Free energy of the spin-½ Heisenberg antiferromagnet in a field on the deltoidal trihexagonal lattice with two types of bond at T = 8

The infinite deltoidal trihexagonal lattice has sites A to F in each cell (x,y). With a bare letter meaning cell 0, the bonds of type 1 are the translates of A–B, A–C, A–F(0,−1), B–D(−1,0), B–E, C–D, C–E(1,−1), D–F and E–F; those of type 2 are the translates of B–E(0,−1), C–E and E–F(−1,0). Each site has Pauli matrices σ = (X, Y, Z), and H is the sum of σᵢ·σⱼ over bonds of type 1, 2 σᵢ·σⱼ over bonds of type 2 and −Zᵢ over sites. Bound f = −T ln tr e^(−H/T) per site.

Bounds are rounded outwards (lower ones down, upper ones up). Gaps and their scale Δ come from the printed numbers, and Δ is rounded up.

Cover the lattice with copies of a tile of N sites. The product of their Gibbs states gives Nf ≤ −T ln tr e^(−H_tile/T) + ⟨cut bonds⟩ (Gibbs–Bogoliubov). For a lower bound, put bonds related by H's symmetries in one class, and divide each coupling in the tile by the share of its class that the tiles keep. H is then the mean of that tiling's symmetric images, and as f is concave in H, Nf is at least the scaled tile's free energy.

The tile 1 = F(−1,0), 2 = A, 3 = C, 4 = D, 5 = E, 6 = B(0,1) has these levels, with Sᶻ = ΣZᵢ/2.
total spin 0: −5 − √73, −6 (×2), −2, −5 + √73
total spin 1: the characteristic polynomial has the factor E⁴ + 12E³ − 36E² − 304E + 256, and the levels are −12.839, −10, −3 − √17, −5.002, 0.789, −3 + √17, 2 (×2), 5.052
total spin 2: −1 − √57, 0, 4, 6, −1 + √57
total spin 3: 8
These are without the field, which adds −2 Sᶻ.
With them unrounded, the trace is e^(1.85) + e^(1.69) + e^(1.60) + e^(1.57) + e^(3/2) + … ≈ 94.346, and the cut bonds add 0.0550, so f ≤ −6.0534. It lacks a class of bond, and so gives no lower bound.

These are the bounds from the tiles found to keep the most squared coupling, with times that leave out that search.
N | bonds kept | f ≥ | f ≤ | time
6 | 5 of 12 | – | −6.0534 | 0.03 s
12 | 13 of 24 | −6.9580 | −6.1014 | 4 s

Now order the sites by y, then x, then letter. Give each a shield, a few earlier sites, and let h be its bonds to earlier sites plus its field. By strong subadditivity, f is at least the mean over sites of ⟨h⟩ − T[S(site and shield) − S(shield)]. Each term alone is at least −T ln λmax(R), where R is e^(−h/T) traced over the site.
A has the earlier neighbour F(0,−1), and R has eigenvalues 2.034, 2.100. Its shield then grows by E(0,−1), E(1,−1), D(−1,0).
B has the earlier neighbours A, D(−1,0), E(0,−1), and R has eigenvalues 2.068, 2.110, 2.173, 2.313, 2.395, 2.492, 2.588, 2.682. Its shield then grows by F(−1,0).
C has the earlier neighbours A, E(1,−1), and R has eigenvalues 2.016, 2.087, 2.154, 2.221. Its shield then grows by F(−1,0), B.
D has the earlier neighbour C, and R has eigenvalues 2.034, 2.100. Its shield then grows by E(1,−1), F(−1,0), B.
E has the earlier neighbours C, B, F(−1,0), and R has eigenvalues 2.034, 2.100, 2.302, 2.469, 2.665, 2.792, 2.918, 3.043. Its shield then grows by D.
F has the earlier neighbours E, D, and R has eigenvalues 2.016, 2.087, 2.154, 2.221. Its shield then grows by E(2,−1), E(1,−1).
So −(4/3) ln(2.100 × 2.682 × 2.221 × 2.100 × 3.043 × 2.221) gives f ≥ −6.91. The Markov entropy decomposition instead minimizes that mean over density matrices that agree wherever their images under H's symmetries overlap, with shields grown to k sites. Its gap to the best tiling's f ≤ −6.1014 is given relative to Δ = 0.769, the most that the best lower bound lets f lie below −T ln 2.
k | unknown averages | f ≥ | gap/Δ | time
1 | 57 | −6.5269 | 55% | 0.3 s
2 | 57 | −6.4420 | 44% | 0.3 s
3 | 153 | −6.3659 | 34% | 0.6 s
4 | 664 | −6.3134 | 28% | 2 s

These are some uncertified averages in the density matrices that attain those bounds.
average | k = 1 | k = 2 | k = 4
⟨XX⟩ on A, B | −0.199 | −0.154 | −0.140
⟨ZZ⟩ on A, B | −0.190 | −0.146 | −0.132
⟨XX⟩ on B, E | −0.212 | −0.191 | −0.144
⟨ZZ⟩ on B, E | −0.209 | −0.189 | −0.142
⟨XX⟩ on B, E(0,−1) | −0.331 | −0.337 | −0.292
⟨ZZ⟩ on B, E(0,−1) | −0.328 | −0.334 | −0.290
⟨Z⟩ on A | 0.083 | 0.086 | 0.086
⟨Z⟩ on B | 0.072 | 0.074 | 0.078
⟨Z⟩ on E | 0.018 | 0.016 | 0.017

With translations as the only lattice symmetry, k = 3 gives −6.4036. For comparison, the high-temperature series −T ln 2 − (23/4)T⁻¹ − 3T⁻² + (287/24)T⁻³ is no bound. It is set beside the bounds on f here.
T | k = 3 ≥ | tiles ≤ | series
32 | −22.377 | −22.319 | −22.363
16 | −11.489 | −11.369 | −11.459
8 | −6.366 | −6.101 | −6.287
4 | −4.407 | −3.795 | −4.211
2 | −4.033 | −2.954 | −3.517